An acceptor in a spherical valence band under uniaxial strain

The Luttinger parameters are γ₁ = 1 and γ₂ = γ₃ = 0.35. With spin-3/2 matrices J, in effective atomic units, H = 0.9375p² − 0.35(p·J)² − 0.25J_z² − 1/r. Enclose E, the lowest level with F_z = L_z + J_z = 3/2 and even parity, in the 3D continuum.

Bounds are rounded outwards (lower ones down, upper ones up). Gaps and percentages come from the printed numbers.

The bands' inverse masses are 0.3 and 1.7. At p = 0 the states J_z = 3/2, 1/2, −1/2, −3/2 have energies −0.5625, −0.0625, −0.0625 and −0.5625, so the lowest edge is E₀ = −0.5625. The kinetic energy is ½p·Gp for a 12×12 matrix G, whose symmetric choice has eigenvalues −0.4 (×4), 1.35 (×6) and 2.75 (×2). The momenta commute, so 0.7iε_abc J_c can be added to G_ab for free, which makes them 0.3 (×10) and 4.5 (×2).

The kinetic energy is at least 0.15p², and the sector's lowest Coulomb level has n = 1, so E ≥ −1/(2·0.3·1²) − 0.5625 ≥ −2.2292. From above, the trial function e^(−λr) with nℓ, m, spin = 1s, 0, 3/2 has ⟨H⟩ = 0.5λ² − λ − 0.5625, and λ = 1 gives E ≤ −1.0625.

To prove E ≥ ε, show that H − ε has no negative eigenvalue. For a share t of the kinetic energy, write H − ε = [t(p² + λ²)/2 − 1/r] + W. The bracket is diagonal in the Sturmians, which are Coulomb functions with the common exponent λ and ⟨1/r⟩ = 1. Its entries are tλn − 1, with n = radial nodes + ℓ + 1, so only the first few are negative. W is a sum of squares ‖Xψ‖². Projecting each Xψ on a few Sturmians can only lower it, and leaves a finite matrix (Bazley–Fox).

Take t = 0.29, λ = 2.65 and ε = −1.5808, so that W = ½p·(G − 0.29)p + diag(0.0000375, 0.5000375, 0.5000375, 0.0000375). Drop the last term, which is positive. Let c₁ to c₁₀ be ψ's coefficients on (nℓ, m, spin) = (1s, 0, 3/2), (2s, 0, 3/2), (3s, 0, 3/2), (3d, 2, −1/2), (3d, 1, 1/2), (3d, 0, 3/2), (4s, 0, 3/2), (4d, 2, −1/2), (4d, 1, 1/2), (4d, 0, 3/2). The bracket is nonnegative on all others, and on these it gives
  −0.2315c₁² + 0.537c₂² + 1.3055c₃² + 1.3055c₄² + 1.3055c₅² + 1.3055c₆² + 2.074c₇² + 2.074c₈² + 2.074c₉² + 2.074c₁₀².
Projected on n ≤ 3, the term in p·(G − t)p adds
  0.8467(c₁ + (√2/3)c₂ − (√3/3)c₃ + 1.138c₄ − 1.138c₅ + (70√6/213)c₆ − (1/3)c₇ + 0.4648c₈ − 0.4648c₉ + 0.3286c₁₀)²
  + 0.9408(c₂ − (√2/2)c₇ + (70/71)c₈ − (70/71)c₉ + (35√2/71)c₁₀)²
  + 0.03158(c₄ − (70/141)c₅ + (35√2/141)c₆ + (√6/6)c₈ − 0.2027c₉ + 0.1433c₁₀)²
  + 0.02379(c₅ − 0.2346c₆ + (√6/6)c₉ − 0.09577c₁₀)²
  + 0.01854(c₆ + (√6/6)c₁₀)²
  + 0.02631(c₈ − (70/141)c₉ + (35√2/141)c₁₀)²
  + 0.01983(c₉ − 0.2346c₁₀)²
  + 0.01545(c₁₀)².
The sum has the diagonal 0.615, 1.67, 1.59, 2.43, 2.43, 1.88, 2.64, 3.20, 3.20, 2.65. Eliminating c₁₀ down to c₁ gives the pivots 2.65, 2.97, 2.71, 2.32, 1.82, 2.05, 1.79, 1.40, 0.957, 0.019. With no negative pivots, E ≥ −1.5808.

Now every square is projected on n ≤ N + 1 and ℓ ≤ max ℓ + 1. The upper bound is Rayleigh–Ritz's on n ≤ N, with its own λ, and both are checked in interval arithmetic.
N | max ℓ | functions | λ | t | lower | upper | gap/binding | seconds, given λ
1 | 0 | 1 | 2.6 | 0.29 | −1.57 | −1.06 | 0.60 | 0.04
2 | 1 | 2 | 2.4 | 0.298 | −1.476 | −1.06 | 0.49 | 0.05
3 | 2 | 6 | 2.4 | 0.298 | −1.437 | −1.385 | 0.061 | 0.04
5 | 4 | 18 | 2.4 | 0.298 | −1.4244 | −1.4124 | 0.014 | 0.06
7 | 5 | 34 | 2.4 | 0.298 | −1.4210 | −1.4161 | 0.0057 | 0.05
10 | 6 | 74 | 2.4 | 0.29 | −1.4194 | −1.41753 | 0.0022 | 0.08
14 | 7 | 122 | 2.4 | 0.29 | −1.41858 | −1.41787 | 8.3e-4 | 0.1
20 | 8 | 242 | 2.4 | 0.29 | −1.41821 | −1.417959 | 2.9e-4 | 0.2
28 | 10 | 442 | 2.4 | 0.29 | −1.418068 | −1.417974 | 1.1e-4 | 0.6
36 | 12 | 698 | 2.4 | 0.29 | −1.418023 | −1.417977 | 5.4e-5 | 1
The binding energy obeys 0.855477 ≤ E₀ − E ≤ 0.855523, and relative gaps use its lower end. The earlier lower bounds fall short of the best upper one by 95% (heaviest mass) and 19% (the worked projection).

Keeping only the lowest angular momenta, at N = 20 and the same λ, with t searched afresh:
max ℓ | its weight in ψ at N = 36 (uncertified) | lower | upper
0 | 0.8232 | −1.514 | −1.06
2 | 0.1763 | −1.41838 | −1.4169
4 | 4.0e-4 | −1.41821 | −1.417957
6 | 7.5e-7 | −1.41821 | −1.417959

The best Ritz function's moments (uncertified), with the first trial's in brackets, are ⟨1/r⟩ ≈ 1.83 (1.00), ⟨r⟩ ≈ 0.882 (1.50), ⟨p²⟩ ≈ 4.78 (1.00), ⟨J_z⟩ ≈ 1.33 (1.50) and ⟨J_z²⟩ ≈ 2.01 (2.25).

Varying the coefficient of J_z²:
coefficient of J_z² | E₀ | binding at least | at most
0 | 0 | 0.92847 | 0.92857
−0.125 | −9/32 | 0.88827 | 0.88837
−0.25 | −0.5625 | 0.85547 | 0.85553
−0.5 | −1.125 | 0.80569 | 0.80580
−1 | −2.25 | 0.74369 | 0.74380

The sector's lowest level of H + gJ_z² is concave in g, and its slope is the mean ⟨J_z²⟩. So the chords between lower bounds at ±g and E ≤ −1.417977 enclose that mean.
g | lower at g | lower at −g | mean ≥ | ≤
0.07 | −1.278092 | −1.559732 | 1.998 | 2.026
0.007 | −1.403946 | −1.432118 | 2.004 | 2.021
0.0008 | −1.416413 | −1.419633 | 1.95 | 2.07